Bounds on the lowest ²Σ⁺ and ⁴Σ⁺ levels of BeH₂³⁺ (line with spacings R and 5R/4, R = 1.25 bohr)

Three electrons move in the continuum around fixed nuclei: H(1), Be and H(2) lie on a line in that order, with spacings R and 5R/4, where R = 1.25. In atomic units Ĥ = h₁ + h₂ + h₃ + 1/r₁₂ + 1/r₁₃ + 1/r₂₃, with h = −∇²/2 − 1/r_H(1) − 4/r_Be − 1/r_H(2). Energies omit the nuclear repulsion, 4/1.25 + 4/1.5625 + 1/2.8125 ≈ 6.116. The point group is C∞v, of whose rotations about the z axis only multiples of 45° are used to sort the states. In each of the sectors ²Σ⁺ (totally symmetric) and ⁴Σ⁺, the levels are E₀ ≤ E₁ ≤ …, with each multiplet counted once. Enclose E₀.

Bounds are rounded outwards (lower ones and ρ down, upper ones up). Percentage gaps come from the printed numbers.

The simplest bound unites the centres. With the hydrogen-like g_A = −∇²/2 − 6/r_A, h = (1/6)g_H(1) + (2/3)g_Be + (1/6)g_H(2), so dropping the repulsion and filling each g's shells gives at least −40.5 for doublets (1s² 2s) and −27 for quartets (1s 2s 2p). The states of h below −0.91 are counted by the eigenvalues above 1 of its Birman–Schwinger kernel. Expanding that in 1950 Sturmians, with a bound on the rest, shows that eigenvalue number 31 is at most 0.936, so there are only 30: 10×σ + 6×π + 3×δ + φ. Gaussian orbitals |i⟩ approximate those, and 7×σ + 3×π + δ more allow for correlation. Bounds on their residuals prove h ≥ Σ eᵢ|i⟩⟨i| − 0.91(1 − P), where P projects on all 45. These are the main ones used below, with their radius about the centre of charge, their mean inverse distance from each kind of centre (which shows where they sit) and their e:

orbital | √⟨r²⟩ | ⟨1/r_H(1)⟩ | ⟨1/r_Be⟩ | ⟨1/r_H(2)⟩ | e
1σ | 0.437 | 0.80 | 4.00 | 0.64 | −9.444
2σ | 1.28 | 1.25 | 1.04 | 0.66 | −3.745
3σ | 1.47 | 0.67 | 1.05 | 0.95 | −3.402
1π | 1.24 | 0.67 | 1.08 | 0.56 | −3.210
4σ | 1.9 | 0.65 | 0.69 | 0.84 | −2.200
5σ | 2.4 | 0.61 | 0.65 | 0.53 | −1.837
1δ | 2.2 | 0.46 | 0.56 | 0.43 | −1.717
1φ | 3.4 | 0.31 | 0.34 | 0.30 | −1.050

Without repulsion a configuration has its bare energy, the sum of its e. Bazley's projection restores part of the repulsion: by Cauchy–Schwarz, 1/r₁₂ is at least the operator that is (Q r₁₂ Q)⁻¹ on a set Q of orbital pairs and 0 elsewhere. One use of it is to split Ĥ into pairs, as half the sum of hᵢ + hⱼ + 2/rᵢⱼ. Each term is then above −11.521 (³Σ⁺) as a triplet and −14.708 (¹Σ⁺) as a singlet. That gives (3/4)(−11.521 − 14.708) ≥ −19.672 for doublets, which have on average 3/2 pairs of each kind, and (3/2)(−11.521) ≥ −17.282 for quartets, whose three pairs are all triplets. With the three projected repulsions kept together, a state with an electron outside P is only known to lie above the other two electrons' bound plus that electron's −0.91. That is a ceiling on the bounds, at −16.697 − 0.91 = −17.607 for doublets and −12.313 − 0.91 = −13.223 for quartets. With all pairs in Q, the sectors with the lowest bounds are:

sector | lowest configuration | bare | configurations | E₀ ≥
²Σ⁺ | (1σ)² 2σ | −9.444 − 9.444 − 3.745 = −22.633 | 3698 | −18.754
²Π | (1σ)² 1π | −9.444 − 9.444 − 3.210 = −22.098 | 5118 | −18.216
²Δ | (1σ)² 1δ | −9.444 − 9.444 − 1.717 = −20.605 | 3740 | ceiling
²Φ | (1σ)² 1φ | −9.444 − 9.444 − 1.050 = −19.938 | 2462 | ceiling
⁴Σ⁺ | 1σ 2σ 3σ | −9.444 − 3.745 − 3.402 = −16.591 | 1574 | −14.507
⁴Π | 1σ 2σ 1π | −9.444 − 3.745 − 3.210 = −16.399 | 2429 | −14.043
⁴Σ⁻ | 1σ (1π)² | −9.444 − 3.210 − 3.210 = −15.864 | 1132 | −13.493
⁴Δ | 1σ 2σ 1δ | −9.444 − 3.745 − 1.717 = −14.906 | 1737 | ceiling
⁴Φ | 1σ 1π 1δ | −9.444 − 3.210 − 1.717 = −14.371 | 1141 | ceiling

The next bare energies in ²Σ⁺ are (1σ)² 3σ at −22.290, (1σ)² 4σ at −21.088 and (1σ)² 5σ at −20.725. The next bare energies in ⁴Σ⁺ are 1σ 2σ 4σ at −15.389, 1σ 3σ 4σ at −15.046 and 1σ 2σ 5σ at −15.026. With Q limited to pairs of the lowest orbitals (43 s in all), the ceiling and the first two levels' bounds are:

orbitals | ²Σ⁺ ceiling | E₀ ≥ | E₁ ≥ | ⁴Σ⁺ ceiling | E₀ ≥ | E₁ ≥
2 | −17.964 | −20.457 | −19.255 | −13.757 | −15.805 | −15.048
3 | −17.912 | −19.203 | −19.143 | −13.565 | −14.651 | −14.596
5 | −17.908 | −19.199 | −19.138 | −13.305 | −14.651 | −14.596
8 | −17.901 | −19.128 | −18.993 | −13.303 | −14.646 | −14.231
12 | −17.884 | −19.086 | −18.956 | −13.274 | −14.601 | −13.643
18 | −17.880 | −19.080 | −18.949 | −13.273 | −14.598 | −13.536
30 | −17.871 | −19.064 | −18.934 | −13.266 | −14.586 | −13.529
36 | −17.818 | −18.992 | −18.856 | −13.247 | −14.550 | −13.495
45 | −17.607 | −18.754 | −18.608 | −13.223 | −14.507 | −13.463

For a normalized ψ of K symmetrized correlated Gaussians, λ = ⟨Ĥ⟩ is an upper bound and r = (Ĥ − λ)ψ is the residual. If λ < ρ ≤ E₁, then (Ĥ − E₀)(Ĥ − ρ) ≥ 0, which gives Temple's E₀ ≥ λ − ‖r‖²/(ρ − λ). Even with half its kinetic energy, h is certified to stay above −18.5. So with T the electrons' kinetic energy and any s > 0, Ĥ + c ≥ (T + s)/2 for c = 55.5 + s/2. Dividing the product by Ĥ + c discounts the residual's short wavelengths, and gives the weighted bound E₀ ≥ λ − μ(ρ + c)/(ρ − λ) for a certified μ ≥ 2⟨r|(T + s)⁻¹|r⟩. Both norms are rounded up far enough to cover the rounding of λ.

In ²Σ⁺ the bound on E₁, −18.608, is below the best λ, so Lehmann's matrix form of both bounds treats two Ritz functions together, which only needs ρ ≤ E₂. Bazley's bound on that level is −17.751. With ρ = −17.751, s = 20 and c = 65.5, the bounds on E₀ are:

K | λ₀ | λ₁ | unweighted bound | weighted bound | seconds
16 | −18.505 | −18.352 | −118.4 | −26.287 | 1
32 | −18.557 | −18.411 | −75.7 | −21.297 | 3.1
64 | −18.576 | −18.428 | −50.4 | −19.254 | 11
128 | −18.582 | −18.433 | −35.0 | −18.755 | 38
256 | −18.583 | −18.434 | −27.49 | −18.619 | 160

⁴Σ⁺ has ρ = −13.463, s = 20 and c = 65.5:

K | λ | ‖r‖² | μ | Temple's bound | weighted bound | seconds
4 | −14.218 | 57.4 | 0.217 | −90.3 | −29.175 | 0.3
8 | −14.357 | 41.4 | 0.117 | −60.7 | −21.168 | 0.7
16 | −14.447 | 29.1 | 0.0550 | −44.1 | −17.356 | 1.7
32 | −14.477 | 18.6 | 0.0198 | −32.9 | −15.494 | 4.3
64 | −14.487 | 9.99 | 0.00479 | −24.25 | −14.731 | 12
128 | −14.4900 | 5.62 | 0.00120 | −19.97 | −14.5509 | 39
256 | −14.4905 | 2.61 | 0.000245 | −17.04 | −14.5030 | 160

In the last row ρ − λ = 1.0275, so the weighted bound subtracts 0.000245·52.037/1.0275 ≤ 0.0125.

Here are the lower bounds together. In brackets is each one's gap to the best upper bound, relative to the ionization energy (the ion's ground energy, from a separate trial function, less this level's upper bound: −16.540 + 18.583 = 2.043 for ²Σ⁺) and the mean electron repulsion (1.944 for ⁴Σ⁺).

method | ²Σ⁺ | ⁴Σ⁺
united centres | −40.5 (1073%) | −27 (643%)
bare | −22.633 (198%) | −16.591 (108%)
pairs | −19.672 (53%) | −17.282 (144%)
Bazley, 45 orbitals | −18.754 (8.4%) | −14.507 (0.85%)
Temple | −27.49 (436%) | −17.04 (131%)
weighted | −18.619 (1.8%) | −14.5030 (0.64%)
E₀ ∈ | [−18.619, −18.583] | [−14.5030, −14.4905]

⁴Σ⁺ − ²Σ⁺ is in [4.0800, 4.1285], and the first row whose bound on ⁴Σ⁺ proves that order is "bare". Adding at least 6.115 for the centres puts ²Σ⁺ above −12.504, at least 1.593 above separated ground-state Be²⁺ + H + H⁺ (at most −(4 − 5/16)² − 1/2 ≤ −14.097, by a screened 1s² trial function). Adding at least 6.115 for the centres puts ⁴Σ⁺ above −8.388, at least 0.612 above separated ground-state Be³⁺ + H + H (−8 − 1/2 − 1/2 = −9). The lowest doublet is ²Σ⁺, as the same methods give ²Π ≥ −18.216 and at least −17.607 in every other sector. The lowest quartet is ⁴Σ⁺, as the same methods give ⁴Π ≥ −14.043, ⁴Σ⁻ ≥ −13.493 and at least −13.223 in every other sector. The last trial functions have these means, which are not bounds (Σ runs over the electrons or their pairs, and equivalent centres are averaged):

state | kinetic energy | r₁₂ | Σ1/rᵢⱼ | Σ1/r_H(1) | Σ1/r_Be | Σ1/r_H(2)
²Σ⁺ | 14.934 | 1.27 | 3.667 | 2.640 | 8.117 | 2.077
⁴Σ⁺ | 11.445 | 1.90 | 1.944 | 2.659 | 5.732 | 2.293